Spin-3/2 Ising model on the kagome bilayer, with J₁, J₁′, h and D

The infinite kagome bilayer consists of the integer points (x, y, z) with z = 0 or 1, and x and y not both even, with metric R² = x² + xy + y² + z². Each site has a doubled spin S = ±1 or ±3, and H = Σ J SᵢSⱼ + Σ D Sᵢ² − Σ h Sᵢ, counting each pair once, with couplings labelled by symmetry class.

class | R² | example | pairs per site
1 | 1 | (1,0,0) to (0,1,0), Δz = 0 | 2
1′ | 1 | (1,0,0) to (1,0,1), Δz = ±1 | 1/2

Bound the ground-state energy per site, E₀, for (J₁, J₁′, h, D) = (5, 5, 38, 5), (4, 4, 23, 4) and (3, 3, 8, 1).

With spatial averages M = ⟨S⟩, Q = ⟨S²⟩ and C = ⟨SᵢSⱼ⟩, the energy per site is E = 2J₁C₁ + (1/2)J₁′C₁′ − hM + DQ. An inequality that holds in every state of a small cluster can be averaged over all the cluster's symmetry images. That makes it a linear constraint on these moments in any configuration, periodic or not. Below, a, b, c, … are the values on a cluster's sites, in order, and brackets give the classes of their pairs. Each step adds a constraint that the last optimum violates, and minimizes E again. The steps were picked from a wider search, with the final certificate known.

For (5, 5, 38, 5), E = −38M + 5Q + 10C₁ + (5/2)C₁′. Term by term, E ≥ −443/2 at the moments (M, Q, C₁, C₁′) = (3, 1, −9, −9).
On the site a (1,0,0), ⟨(a−2)²⟩ = 4 − 4M + Q ≥ 1, as the sum is odd, so L₁ = 3 − 4M + Q ≥ 0. It was −8 at the last optimum; now linear programming gives E ≥ −363/2 at (3, 9, −9, −9).
On (1,0,0), (0,1,0) [in class 1], (a+b−3)² ≥ 1 gives L₂ = 4 − 6M + Q + C₁ ≥ 0. It was −14; now E ≥ −557/6 at (2/3, 9, −9, −9).
On the sites of L₂, (a+b−1)² ≥ 1 gives L₃ = −2M + Q + C₁ ≥ 0. It was −4/3; now E ≥ −171/2 at (1, 9, −7, −9).
On (1,0,0), (1,0,1) [in class 1′], (a+b−3)² ≥ 1 gives L₄ = 4 − 6M + Q + C₁′ ≥ 0. It was −2; now E ≥ −161/2 at (1, 9, −7, −7).
On the sites of L₄, −3a − 3b + ab ≥ −9 in all 4² states, so L₅ = 9 − 6M + C₁′ ≥ 0. It was −4; now E ≥ −141/2 at (1, 9, −7, −3).
On the equilateral triangle a (1,0,0), b (0,1,0), c (1,1,0) [all pairs in class 1], (a+b+c−2)² ≥ 1 gives L₆ = 1 − 4M + Q + 2C₁ ≥ 0. It was −8; now E ≥ −67/2 at (2, 9, −1, 3).
On the sites of L₆, (a+b+c−4)² ≥ 1 gives L₇ = 5 − 8M + Q + 2C₁ ≥ 0. It was −4; now E ≥ −61/2 at (1, 5, −1, −3).
The certificate is E + 61/2 = (5/2)L₅ + (17/4)L₆ + (3/4)L₇, in which no term is negative. From above, a search of periodic cells suggests S = −3 at (1,1,0), (1,0,1); otherwise S = +3, with periods (2,0,0), (0,2,0) (6-site cell). Per cell SᵢSⱼ sums to −36 over 12 and −9 over 3 pairs, and the moments are (1, 9, −3, −3), so E₀ = −61/2.
Relative to the ordering energy (a uniformly random configuration’s energy minus this one’s), 25 + 61/2 = 111/2, the gap went 344%, 272%, 112%, 99%, 90%, 72%, 5.4%, 0, and dropping one constraint reopens it to 18% (L₅), 33% (L₆) or 5.4% (L₇).

For (4, 4, 23, 4), E = −23M + 4Q + 8C₁ + 2C₁′. With L₁ to L₇, E ≥ −22 at (0, 5, −3, −9).
On the sites of L₄, (a+b−1)² ≥ 1 gives L₈ = −2M + Q + C₁′ ≥ 0. It was −4, but (0, 9, −5, −9) still reaches −22.
On a (1,0,0), b (0,1,0), c (1,1,0), d (1,0,1), e (0,1,1), f (1,1,1), add these lines, whose means follow the arrows:
  −6(a + b + c + d + e + f) → −36M
  a² + b² + c² + d² + e² + f² → 6Q
  2(ab + ac + bc + de + df + ef) → 12C₁
  2(ad + be + cf) → 6C₁′
Over 4⁶ states the least sum is −44, so L₉ = 22 − 18M + 3Q + 6C₁ + 3C₁′ ≥ 0. It was −8; now E ≥ −56/3 at (2/3, 19/3, −7/3, −5).
The certificate is E + 56/3 = (3/4)L₅ + (11/4)L₆ + (5/12)L₉. Take S = +1 at (1,1,1); S = −3 at (0,1,0), (1,0,1); otherwise S = +3, with periods (2,0,0), (0,2,0) (6-site cell). Per cell SᵢSⱼ sums to −36 over 12 and −15 over 3 pairs, and the moments are (2/3, 23/3, −3, −5), so E₀ = −56/3.
Relative to the ordering energy, 20 + 56/3 = 116/3, the gap went 8.6%, 8.6%, 0, and dropping one constraint reopens it to 2.6% (L₅), 24% (L₆) or 8.6% (L₉).

For (3, 3, 8, 1), E = −8M + Q + 6C₁ + (3/2)C₁′. With L₁ to L₉, E ≥ −85/2 at (−2, 9, −9, −9).
On the sites of L₆, (a+b+c)² ≥ 1 gives L₁₀ = −1 + 3Q + 6C₁ ≥ 0. It was −28; now E ≥ −517/18 at (−2/9, 9, −13/3, −9).
On the sites of L₆, ab + ac + bc ≥ −9 in all 4³ states, so L₁₁ = 3 + C₁ ≥ 0. It was −4/3; now E ≥ −47/2 at (1/3, 23/3, −3, −7).
The certificate is E + 47/2 = (1/2)L₅ + (1/4)L₈ + (1/4)L₉ + (9/2)L₁₁. Take S = −1 at (1,1,0); S = −3 at (1,0,0), (0,1,1); otherwise S = +3, with periods (2,0,0), (0,2,0) (6-site cell). Per cell SᵢSⱼ sums to −36 over 12 and −21 over 3 pairs, which matches the optimum, so E₀ = −47/2.
Relative to the ordering energy, 5 + 47/2 = 57/2, the gap went 67%, 18%, 0, and dropping one constraint reopens it to 2.3% (L₅), 1.2% (L₈), 1.8% (L₉) or 18% (L₁₁). For general couplings the multipliers are (J₁′ − 2D)/2 on L₅, (3J₁′ − h)/4 on L₈, (h + 4D − 3J₁′)/12 on L₉ and (4J₁ + 3J₁′ − h − 4D)/2 on L₁₁. Varying h alone, the proof holds for 5 ≤ h ≤ 9. Below 5 the structure is beaten by S = −3 where x + y + z ≡ 0 mod 2; otherwise S = +3 (6-site cell), with moments (0, 9, −3, −9). Above 9 it is beaten by S = +1 at (1,1,1); S = −3 at (0,1,0), (1,0,1); otherwise S = +3, with periods (2,0,0), (0,2,0) (6-site cell), with moments (2/3, 23/3, −3, −5).

The searches whose results were kept took 0.2 s.